Bounds on the charge gap of 2,7-naphthoquinodimethane in the Hubbard model

The molecule is C₁₂H₁₀, with the SMILES [CH2]c1ccc2ccc([CH2])cc2c1. Its 12 carbons, numbered in that order, have one π orbital each, and the 13 bonds are 1–2–…–9, 10–11–12, 2–12, 5–11 and 8–10. The Hamiltonian is H = −t Σ hᵢⱼ + U Σ nᵢ↑nᵢ↓, where hᵢⱼ = Σσ (c†ᵢσ cⱼσ + h.c.) hops along a bond. Here t = 1 and U = 2, so energies are in units of t.

E(N) is the lowest energy of this finite lattice model with N π electrons and any spin. We bound Δ = E(13) + E(11) − 2E(12), the model's ionization energy less its electron affinity.

Bounds are rounded outwards (lower ones down, upper ones up). Differences and percentages come from the printed numbers.

The Hückel levels are ±2.3583, ±1.8478, ±1.4142, ±1.1994, ±0.7654 and 0 (twice), so 12 free electrons leave an open shell, with two in the two orbitals at 0. The graph is bipartite, so particle–hole symmetry gives E(13) = E(11) + 2.

energy | N = 11 | N = 12 | N = 13 | second difference
free electrons | −15.1702 | −15.1702 | −15.1702 | 0.0000
least interaction energy | 0 | 0 | 2 | 2
best determinant found (upper bounds) | −10.318 | −9.751 | −8.318 | 0.866
Lanczos vector (upper bounds) | −11.022 | −10.365 | −9.022 | 0.686

The Lanczos vectors have spins 1/2, 1 and 1/2. To prove Δ > 0, lower bounds on E(11) and E(13) must add up to more than 2×(−10.365) = −20.730. For each N we minimize ⟨H⟩ over moments for which ⟨A†B⟩ is a positive semidefinite matrix and ⟨A†(Σnᵢ − N)⟩ = 0, averaging over the symmetry (1↔9, 2↔8, 3↔7, 4↔6, 10↔12), and verify the dual solution in interval arithmetic. For N = 11 and 13 every multiplet has a member with total Sᶻ = ½, so that is fixed too. Rung 0 draws A and B from 1, cᵢσ, nᵢ, nᵢ↑nᵢ↓, cᵢ↑cᵢ↓ and the spins Sᵢ, and each later rung adds a family, all together with adjoints, spin-rotated images and i ↔ j.

rung | added | most moments | seconds | E(11) ≥ | E(12) ≥ | E(13) ≥ | Δ ≥ | Δ ≤
0 | – | 474 | 0.7 | −15.170 | −15.170 | −13.170 | −7.610 | 10.296
1 | nᵢ↓cᵢ↑ on the 12 atoms | 680 | 1.1 | −11.732 | −11.078 | −9.732 | −0.734 | 2.112
2 | Sᶻᵢcⱼ↑ + S⁻ᵢcⱼ↓ on the 13 bonds | 1534 | 6.7 | −11.378 | −10.659 | −9.378 | −0.026 | 1.274
3 | Sᶻᵢcₖ↑ + S⁻ᵢcₖ↓ on the 18 pairs i, k two bonds apart | 3724 | 65 | −11.261 | −10.565 | −9.261 | 0.208 | 1.086

Rung 3 is the first to prove Δ > 0. By the last, 12 electrons are favoured over both 11 and 13 for every chemical potential between −10.365 + 11.261 = 0.896 and −9.261 + 10.365 = 1.104. The last brackets on the three energies are 0.239, 0.200 and 0.239 wide, which makes that on Δ 0.878 wide, or 128% of the trial states' |Δ|.

Rung 2 gives these bounds when it is told less about the sector.

rung 2 with | E(11) ≥ | E(12) ≥ | E(13) ≥ | Δ ≥ | Δ ≤
no condition on Sᶻ | −11.435 | −10.659 | −9.435 | −0.140 | 1.274
only ⟨Σnᵢ⟩ = N | −11.435 | −10.659 | −9.435 | −0.140 | 1.274

These are some of the last rung's uncertified moments, with the symmetry-averaged trial states' in brackets.

moment | N = 11 | N = 12 | N = 13
⟨n₁⟩ | 0.873 (0.845) | 1.000 (1.000) | 1.127 (1.155)
⟨n₂⟩ | 0.934 (0.949) | 1.000 (1.000) | 1.066 (1.051)
⟨n₃⟩ | 0.925 (0.898) | 1.000 (1.000) | 1.075 (1.102)
⟨n₄⟩ | 0.940 (0.950) | 1.000 (1.000) | 1.060 (1.050)
⟨n₅⟩ | 0.912 (0.875) | 1.000 (1.000) | 1.088 (1.125)
⟨n₁₀⟩ | 0.898 (0.939) | 1.000 (1.000) | 1.102 (1.061)
⟨n₁₁⟩ | 0.947 (0.963) | 1.000 (1.000) | 1.053 (1.037)
Σ⟨nᵢ↑nᵢ↓⟩ | 1.504 (1.671) | 1.892 (2.000) | 2.504 (2.671)

For other values of U rung 2 gives:

U | E(11) | E(12) | E(13) | Δ ≥ | trial Δ | Δ ≤
1 | [−13.032, −12.890] | [−12.700, −12.565] | [−12.032, −11.890] | 0.066 | 0.350 | 0.620
4 | [−9.132, −8.377] | [−7.747, −7.141] | [−5.132, −4.377] | 0.018 | 1.528 | 2.740
8 | [−6.886, −5.808] | [−4.723, −4.056] | [1.114, 2.192] | 2.340 | 4.496 | 5.830
16 | [−5.222, −4.129] | [−2.536, −2.109] | [10.778, 11.871] | 9.774 | 11.960 | 12.814